Barta's bound for the XXZ model on a 10-site fragment of the square lattice

For 10 spins 1/2, H = Σ (SᵢˣSⱼˣ + SᵢʸSⱼʸ + 2 SᵢᶻSⱼᶻ) over 12 bonds: 1–3, 2–3, 3–4, 3–5, 4–6, 5–6, 5–8, 6–7, 6–9, 7–10, 8–9, 9–10. Bound the lowest energy E with total Sᶻ = 1, and the step from E to the lowest energy with Sᶻ = 2.

Bounds are rounded outwards (lower ones down, upper ones up) unless marked “about”, and the stars' minima are rounded down. Errors and the step's range come from the printed bounds.

Rotating the sublattice {3,6,8,10} by π about z (Marshall) makes every exchange element −1/2, so E ≥ min Hψ/ψ for any ψ > 0 on the 210 configurations with 4 spins down. If a counts antiparallel bonds, ψ = 1 has Hψ/ψ = 6 − 1.5a. As a is at most 12 and averages 12×2×4×6/(10×9) = 32/5, −12 ≤ E ≤ −3.600.

Take ψ = tᵃ with t = 1.49. Exchanging an antiparallel bond's spins adds −½t^(the change in a) to the diagonal energy. The worst configuration at each a:
a | configurations | down spins of the worst | Hψ/ψ
12 | 1 | {3,6,8,10} | −6 − ½(t⁻² + 5t⁻³ + 3t⁻⁴ + 3t⁻⁵) ≥ −7.490
10 | 3 | {3,6,7,8} | −4 − ½(t² + 2t⁻¹ + t⁻² + 4t⁻³ + t⁻⁴ + t⁻⁵) ≥ −6.781
9 | 16 | {3,5,6,10} | −3 − ½(t³ + 4t⁻¹ + 4t⁻²) ≥ −6.898
8 | 26 | {3,4,8,10} | −2 − ½(t⁴ + 1 + 6t⁻¹) ≥ −6.978
7 | 47 | {3,5,8,10} | −1 − ½(t⁵ + t + 2 + 3t⁻¹) ≥ −7.424
6 | 60 | {1,5,6,7} | −½(t³ + 2t² + 3t) ≥ −6.110
5 | 38 | {4,6,7,9} | 1 − ½(t⁵ + t⁴ + t + 1 + t⁻¹) ≥ −6.717
4 | 15 | {1,8,9,10} | 2 − ½(t⁵ + 2t³ + t²) ≥ −6.090
3 | 3 | {1,2,3,5} | 3 − ½(t⁴ + t³ + t) ≥ −1.864
2 | 1 | {1,2,3,4} | 4 − ½(t⁵ + t⁴) ≥ −2.137
So E ≥ −7.490. Raising t worsens the row a = 7, and lowering it a = 12. Numerically, those values of a hold 3.7% and 74% of the true state's weight.

For comparison, a star of d bonds with Sᶻ = m has its lowest level at −Δ/4 − ½√((d+1)²/4 + (Δ² − 1)m²) if |m| ≤ (d − 1)/2, where Δ = 2 is the zz coupling. Its polarized states, at Δd/4, lie higher. H is the sum of the stars of 2 and 4 bonds around {3,6,8,10}, with the minima −0.5 − ½√(1.5² + 3×0.5²) and −0.5 − ½√(2.5² + 3×1.5²), so E ≥ −2×1.367 − 2×2.303 = −7.34.

The eigenvector certifies −6.88061 ≤ E ≤ −6.88060. Barta's and Rayleigh's bounds, each optimized, with parameters counted after symmetry and errors relative to that upper end:
  tᵃ (1 parameter): −7.476 (8.7%) and −6.389 (7.1%)
  a factor per bond and site (19 parameters): −6.977 (1.4%) and −6.815 (0.95%)
  + pairs at distance 2 (33 parameters, 0.1 s): −6.931 (0.73%) and −6.868 (0.18%)
  + all pairs (36 parameters, 0.1 s): −6.926 (0.66%) and −6.869 (0.17%)
Rayleigh's best t is about 2.169, and at its unrounded value Barta's bound is about −35.9.

With 3 spins down, such functions give [−5.266, −5.1659]. So by them alone the step lies between −5.266 + 6.869 = 1.603 and −5.1659 + 6.926 = 1.7601. That sector's eigenvector certifies [−5.17054, −5.17053], and the two eigenvectors narrow the difference to [1.71006, 1.71008].